Certified bond orders and spin correlations of 1-phenylhexatriene in the Pariser–Parr–Pople model

The molecule is C₁₂H₁₂, with the SMILES C=CC=CC=Cc1ccccc1. Its 12 carbons, numbered in that order, have one π orbital each, and the 12 bonds are 1–2–…–12 and 7–12. The Hamiltonian is H = −t Σ hᵢⱼ + U Σ nᵢ↑nᵢ↓ + Σ Vᵢⱼ(nᵢ − 1)(nⱼ − 1), where hᵢⱼ = Σσ (c†ᵢσ cⱼσ + h.c.) hops along a bond. Here t = 2.4 eV and U = 11.13 eV. The geometry is idealized as flat, with bonds of 1.4 Å, regular rings, radial bonds from the rings and 120° angles in the chains; 1–2–3–4, 2–3–4–5, 3–4–5–6, 4–5–6–7 and 5–6–7–12 are trans. The last sum has each pair of atoms once. At r Å apart, Vᵢⱼ is the Mataga–Nishimoto form U/(1 + Ur/14.4) rounded to 0.01 eV, which at the shortest distances gives 5.35 eV at 1.40 Å, 3.87 eV at 2.425 Å and 3.52 eV at 2.80 Å.

Consider the lowest state of this finite lattice model with 12 π electrons and total spin S = Sᶻ = 0, or the equal mixture if there are several. We bound its expectation values of 12 local operators X, such as h₁₂, n₁↑n₁↓ and S₁·S₂. A bond's order is ⟨hᵢⱼ⟩/2.

Bounds are rounded outwards (lower ones down, upper ones up, after a tiny safety margin that can shift even round values). Ratios and percentages come from the printed numbers.

The Hückel levels are ±5.178, ±4.300, ±3.394, ±2.400 (twice) and ±0.878 eV, so 12 free electrons close a shell below a gap of 1.756 eV. Atom by atom, the frontier orbitals are (0.47, 0.17, −0.41, −0.32, 0.29, 0.43, −0.13, −0.24, 0.05, 0.26, 0.05, −0.24) at −0.878 eV and (0.47, −0.17, −0.41, 0.32, 0.29, −0.43, −0.13, 0.24, 0.05, −0.26, 0.05, 0.24) at 0.878 eV. A Lanczos vector of spin 0 over 853,776 determinants shows that the lowest singlet has ⟨H⟩ ≤ −22.4492 eV, against −19.7372 eV for the best determinant found, a correlation energy of 2.7120 eV. So that singlet's ⟨X⟩ lies between the least and greatest values over all moments that obey its ceiling on ⟨H⟩, make ⟨A†B⟩ a positive semidefinite matrix, and have ⟨A†Z⟩ = 0 for Z = Σnᵢ − 12 and the total Sᶻ and S⁺. They are also invariant under spin rotations and particle–hole conjugation. A and B run over 1, cᵢσ, nᵢ, nᵢ↑nᵢ↓, cᵢ↑cᵢ↓ and the spins Sᵢ and the families below, together with adjoints, spin-rotated images and i ↔ j.

level | added | moments | ⟨H⟩ ≥ | room under the ceiling | room/correlation energy | seconds for all X
1 | nᵢ↓cᵢ↑ on the 12 atoms | 408 | −26.0658 | 3.6166 | 133% | 2.7
2 | c†ᵢσ cⱼσ′ and cᵢσ cⱼσ′ on the 12 bonds | 885 | −24.1189 | 1.6697 | 62% | 13
3 | Sᶻᵢcⱼ↑ + S⁻ᵢcⱼ↓ on the 12 bonds; nᵢcⱼ↑ on the 12 bonds | 1789 | −23.1847 | 0.7355 | 27% | 76
4 | stationarity conditions, ⟨[H, A†B]⟩ = 0, true of any eigenstate, for A and B of the form cᵢ↑ or nᵢ↓cᵢ↑ | 1921 | −23.1847 | 0.7355 | 27% | 100

Each end of each interval on ⟨X⟩ has its own verified certificate.

X | free electrons | level 1 | level 2 | level 3 | level 4 | trial state
h₁₂ | 1.728 | [−0.56, 2.01] | [0.17, 2.00] | [0.671, 1.934] | [0.671, 1.934] | 1.540
h₂₃ | 0.985 | [−0.72, 2.00] | [−0.18, 1.86] | [0.148, 1.596] | [0.148, 1.596] | 0.815
h₃₄ | 1.527 | [−0.67, 2.01] | [0.09, 1.95] | [0.573, 1.840] | [0.573, 1.840] | 1.401
h₄₅ | 1.041 | [−0.70, 2.00] | [−0.12, 1.88] | [0.213, 1.629] | [0.213, 1.629] | 0.853
h₅₆ | 1.553 | [−0.65, 2.01] | [0.11, 1.95] | [0.589, 1.842] | [0.589, 1.842] | 1.435
h₆₇ | 0.892 | [−0.74, 1.96] | [−0.17, 1.75] | [0.139, 1.494] | [0.139, 1.494] | 0.725
h₁₂ − h₆₇ | 0.836 | [−1.85, 2.46] | [−1.06, 1.85] | [−0.454, 1.533] | [−0.454, 1.533] | 0.815
n₁↑n₁↓ | 0.250 | [−0.01, 0.47] | [0.00, 0.34] | [0.021, 0.246] | [0.021, 0.246] | 0.116
n₇↑n₇↓ | 0.250 | [0.00, 0.46] | [0.03, 0.37] | [0.077, 0.298] | [0.077, 0.298] | 0.178
S₁·S₂ | −0.280 | [−0.75, 0.75] | [−0.71, 0.14] | [−0.648, −0.120] | [−0.648, −0.120] | −0.468
S₁·S₃ | 0.000 | [−0.74, 0.74] | [−0.48, 0.57] | [−0.279, 0.455] | [−0.279, 0.455] | 0.084
S₆·S₇ | −0.075 | [−0.73, 0.73] | [−0.59, 0.26] | [−0.439, 0.113] | [−0.439, 0.113] | −0.101

Level 3 proves that the interaction lowers ⟨n₁↑n₁↓⟩. No level proves that bond 1–2 has a higher order than 6–7, that the interaction lowers ⟨S₁·S₂⟩, that the spins on atoms 1 and 3 are ferromagnetically correlated or that the interaction lowers ⟨n₇↑n₇↓⟩, as in the trial state. Subtracting level 4's intervals of h₁₂ and h₆₇ would give [−0.823, 1.795], 1.32 times as wide as bounding the difference itself. Stationarity narrows no interval at these digits.

A worse trial state raises the ceiling. At level 3 the interval for h₆₇ then grows like this:

ceiling raised by | room | interval | width/√room
0 | 0.7355 | [0.139, 1.494] | 1.6
0.7 | 1.4355 | [−0.151, 1.692] | 1.5
2 | 2.7355 | [−0.539, 1.888] | 1.5
10 | 10.7355 | [−1.806, 2.001] | 1.2

From the first row to the third, the width goes as the room to the power 0.44, near the ½ expected if the least energy at fixed ⟨X⟩ is quadratic in ⟨X⟩.